Rydberg blockade on a 21-site patch of the honeycomb lattice, at detuning Δ = 0

21 atoms sit on a triangular grid of spacing 1 (dots are empty):
   .   1   .   .   .
 .   .   2   3   .   .
   .   4   .   5   6
 .   .   7   8   .   9
  10  11   .  12  13
14   .  15  16   .  17
  18  19   .  20   .
 .   .  21   .   .   .
A radius of 1.9 blockades 63 pairs. No such pair may be doubly excited. In units of half the Rabi frequency, H = −Σ σˣᵢ − Δk on the allowed configurations, where k counts excited atoms and Δ = 0. Bound the lowest energy E₀.

Bounds, including those on Hψ/ψ, ⟨k⟩ and the cliques' levels, are rounded outwards (lower ones down, upper ones up). Widths come from the printed bounds.

Keeping the blockade only inside the cliques {1,2,4}, {3,5,6,8}, {7,10,11,15}, {9,12,13,17}, {14,18,19}, {16}, {20,21} enlarges the space, which can only lower the energy. Each clique is then a superatom whose drive grows as √size, with lowest level −√4 = −2, −√3 > −1.733, −√2 > −1.415 and −√1 = −1, so E₀ ≥ −3×2 − 2×1.733 − 1.415 − 1 = −11.881.

Off-diagonal elements are ≤ 0, so E₀ ≥ min Hψ/ψ for any ψ > 0 (Barta). The N(k) configurations with k excitations leave at most F(k) atoms free to be excited. Take ψ = 0.58ᵏ. Then Hψ/ψ (last column) is lowest for an excited set that leaves the most free:
k | N | such a set | its free atoms | F | −k/0.58 − 0.58F ≥
0 | 1 | {} | {1…21} | 21 | −12.18
1 | 21 | {1} | {5…21} | 17 | −11.59
2 | 147 | {14,21} | {1…9,12,13,16,17} | 13 | −10.99
3 | 423 | {1,6,17} | {7,10,11,14,15,16,18,19,21} | 9 | −10.4
4 | 496 | {14,16,17,21} | {1…7} | 7 | −10.96
5 | 210 | {6,14,16,17,21} | {1,2,4,7} | 4 | −10.95
6 | 25 | {1,6,7,14,16,17} | {21} | 1 | −10.93
7 | 1 | {1,6,7,14,16,17,21} | {} | 0 | −12.07
So this ψ gives E₀ ≥ −12.18. From above, ψ = 0.45ᵏ weights the rows by N×0.2025ᵏ, mostly k = 0 (6.4%), k = 1 (27.1%), k = 2 (38.4%), k = 3 (22.4%) and k = 4 (5.3%). The unrounded weights give ⟨k⟩ ≥ 1.945, so E₀ ≤ −(2/0.45)⟨k⟩ ≤ −8.64.

Now let ψ be any function of k. Barta gives E₀ ≥ −10.87 if every ratio r(k) = ψ(k+1)/ψ(k) has F(k)r(k) ≤ 10.87 − k/r(k−1). Rounding each down:
  r(0) = 10.87/21 → 0.517
  r(1) = (10.87 − 1/0.517)/17 → 0.525
  r(2) = (10.87 − 2/0.525)/13 → 0.543
  r(3) = (10.87 − 3/0.543)/9 → 0.593
  r(4) = (10.87 − 4/0.593)/7 → 0.589
  r(5) = (10.87 − 5/0.589)/4 → 0.595
  r(6) = (10.87 − 6/0.595)/1 → 0.785
and finally 10.87 − 7/0.785 ≈ 2.0 ≥ 0. This is a tridiagonal eigenproblem with squared off-diagonals (k+1)F(k) = 21, 34, 39, 36, 35, 24, 7. Rayleigh's upper bound replaces F(k) by its mean (k+1)N(k+1)/N(k), giving 21, 2²×147/21 ≈ 28.0, 3²×423/147 ≈ 25.9, 4²×496/423 ≈ 18.8, 5²×210/496 ≈ 10.6, 6²×25/210 ≈ 4.29, 7²×1/25 ≈ 1.96.

Barta's and Rayleigh's bounds, each optimized separately, with parameters counted after symmetry and widths relative to the 8.8757 that driving provably gains:
  ψ(k), from the two tridiagonal eigenvalues (7 parameters): [−10.8619, −8.6836], 25%
  a factor per excited atom (21 parameters): [−11.0789, −8.8195], 25%
  × a function of k (27 parameters, 0.1 s): [−9.9814, −8.8359], 13%
  × a factor per free atom (47 parameters, 0.3 s): [−9.1014, −8.8722], 2.6%
  eigenvector (all 1324 configurations): [−8.8758, −8.8757]

Elsewhere ψ(k) gives [−4.36, −3.99] at Δ = −4, [−19.01, −15.20] at Δ = 2 and [−140.36, −140.09] at Δ = 20. For large Δ the ends approach −7Δ − 7/Δ and −7Δ − 1.96/Δ.